12 + 4 unequal charges on the sphere S² with the Yukawa repulsion exp(−2r)/r

16 classical particles lie on the unit sphere in ℝ³: 12 of kind A with charge q = 1 and 4 of kind B with charge q = 2. A pair at chord distance r has the energy qq′ times exp(−2r)/r. Enclose the lowest total energy E₀.

Bounds are rounded outwards (lower ones down, upper ones up). Unless stated otherwise, gaps come from the printed bounds.

Write exp(−2r)/r as f(t), with t = x·y = 1 − r²/2. The zonal polynomials of S² are P₁ = t, P₂ = (3t² − 1)/2, P₃ = (5t³ − 3t)/2, P₄ = (35t⁴ − 30t² + 3)/8, … By the addition theorem, Σ_ij z_i z_j P_k(t_ij) ≥ 0 for any weights z.

First take z = q. Then any h = Σ c_k P_k ≤ f with c₁, c₂, … ≥ 0 gives E₀ ≥ [400c₀ − 28h(1)]/2, as Σq = 20 and Σq² = 28. That is the Delsarte–Yudin problem for M = 100/7 ≈ 14.286 equal particles. If their low multipoles vanished, a particle's partners would have Σ t^j = M⟨t^j⟩ − 1, with the uniform average ⟨t^j⟩, that is −1, 3.7619, −1, 1.8571, −1, 1.0408, … The best h of degree m touches f at the nodes t of their Gauss or Radau rule, with weights w, and proves 14 Σ w f. The table uses the unrounded t and w.
m | t (w) | f(t) | lower bound
1 | −0.075 (13.29) | 0.03630 | 6.75
2 | −1 (3.25), 0.225 (10.03) | 0.009158, 0.06657 | 9.76
3 | −0.624 (6.37), 0.430 (6.92) | 0.01508, 0.1107 | 12.06
4 | −1 (1.33), −0.395 (6.34), 0.506 (5.62) | 0.009158, 0.02119, 0.1377 | 12.876
5 | −0.849 (2.74), −0.251 (5.47), 0.533 (5.07) | 0.01110, 0.02673, 0.1496 | 13.097

A single h touches f at the same t for all pairs, whatever their charges. Instead give pairs of the kinds a and b their own h_ab = c_ab + Σ G_k[a, b] P_k ≤ f. If the matrices G_k are positive semidefinite, each multipole term T_k = ½ Σ_ij q_i q_j G_k[a_i, a_j] P_k(t_ij) is nonnegative, and E is a constant plus Σ_pairs qq′(f − h_ab) + Σ T_k. A certificate of degree 4, checked in interval arithmetic, is
h_AA = 0.10899 + 0.2129 P₁ + 0.1815 P₂ + 0.1108 P₃ + 0.0423 P₄
h_AB = 0.10143 + 0.1843 P₁ + 0.145 P₂ + 0.0765 P₃ + 0.0235 P₄
h_BB = 0.09285 + 0.1596 P₁ + 0.1159 P₂ + 0.0531 P₃ + 0.0131 P₄
The G_k pass an exact positivity test, with determinants 1.2×10⁻⁵, 1.1×10⁻⁵, 3.1×10⁻⁵, 1.9×10⁻⁶. The constant is qq′c_ab for each pair, less ½q² Σ_k G_k[a, a] for each particle:
E₀ ≥ 66 × 0.10899 + 96 × 0.10143 + 24 × 0.09285 − 6 × 0.5475 − 8 × 0.3417 = 13.14042.

Semidefinite programs give the best certificates. The middle columns are the dual optimum's nearest shell with at least 0.05 partners, as t (partners), and are uncertified.
degree | A around A | A around B | B around B | lower bound | seconds
1 | −0.036 (11) | −0.086 (12) | −0.139 (3) | 6.77 | 0.08
2 | 0.28 (8.68) | 0.208 (8.36) | 0.131 (2.71) | 9.83 | 0.09
4 | 0.592 (4.54) | 0.477 (4.95) | 0.348 (1.63) | 13.149 | 0.2
5 | 0.643 (3.5) | 0.501 (5.14) | 0.343 (1.19) | 13.5037 | 0.2
6 | 0.639 (3.35) | 0.517 (5.18) | 0.36 (0.87) | 13.5434 | 0.2
10 | 0.637 (3) | 0.522 (6) | −0.33 (2.97) | 13.5543 | 0.5
18 | 0.637 (3) | 0.522 (6.01) | −0.33 (2.98) | 13.5543 | 0.8

The best of 800 numerical descents (point group D2) has its nearest pairs in these ranges (up to four in a row).
pairs | t (partners) | energy of all such pairs
A around A | 0.68 to 0.62 (3.33), 0.03 to −0.09 (3), −0.16 (0.33), −0.4 (0.67) | 5.56553
A around B | 0.55 to 0.46 (5), −0.14 to −0.16 (2), −0.23 (2), −0.31 (1) | 7.05672
B around B | 0.35 (1), −0.44 (1), −0.92 (1) | 0.96026
So 13.5543 ≤ E₀ ≤ 13.5826. Relative to the upper bound, the gap is 3.6% with a single h of degree 5, and with matrices 50% at degree 1, 28% at 2, 3.2% at 4, 0.58% at 5, 0.29% at 6, 0.21% at 10 and 0.21% at 18.

From unrounded values, the last gap comes from f − h on AB pairs (29%), f − h on AA pairs (22%), T₆ (16%), T₅ (10%) and other terms, each no larger (23% in all). In the degree-18 certificate, the top eigenvectors of G₁, G₂, …, times the charges, weight a B 1.67, 1.51, 1.28, 0.98, 0.54, −0.24 times as much as an A, against the charge ratio 2.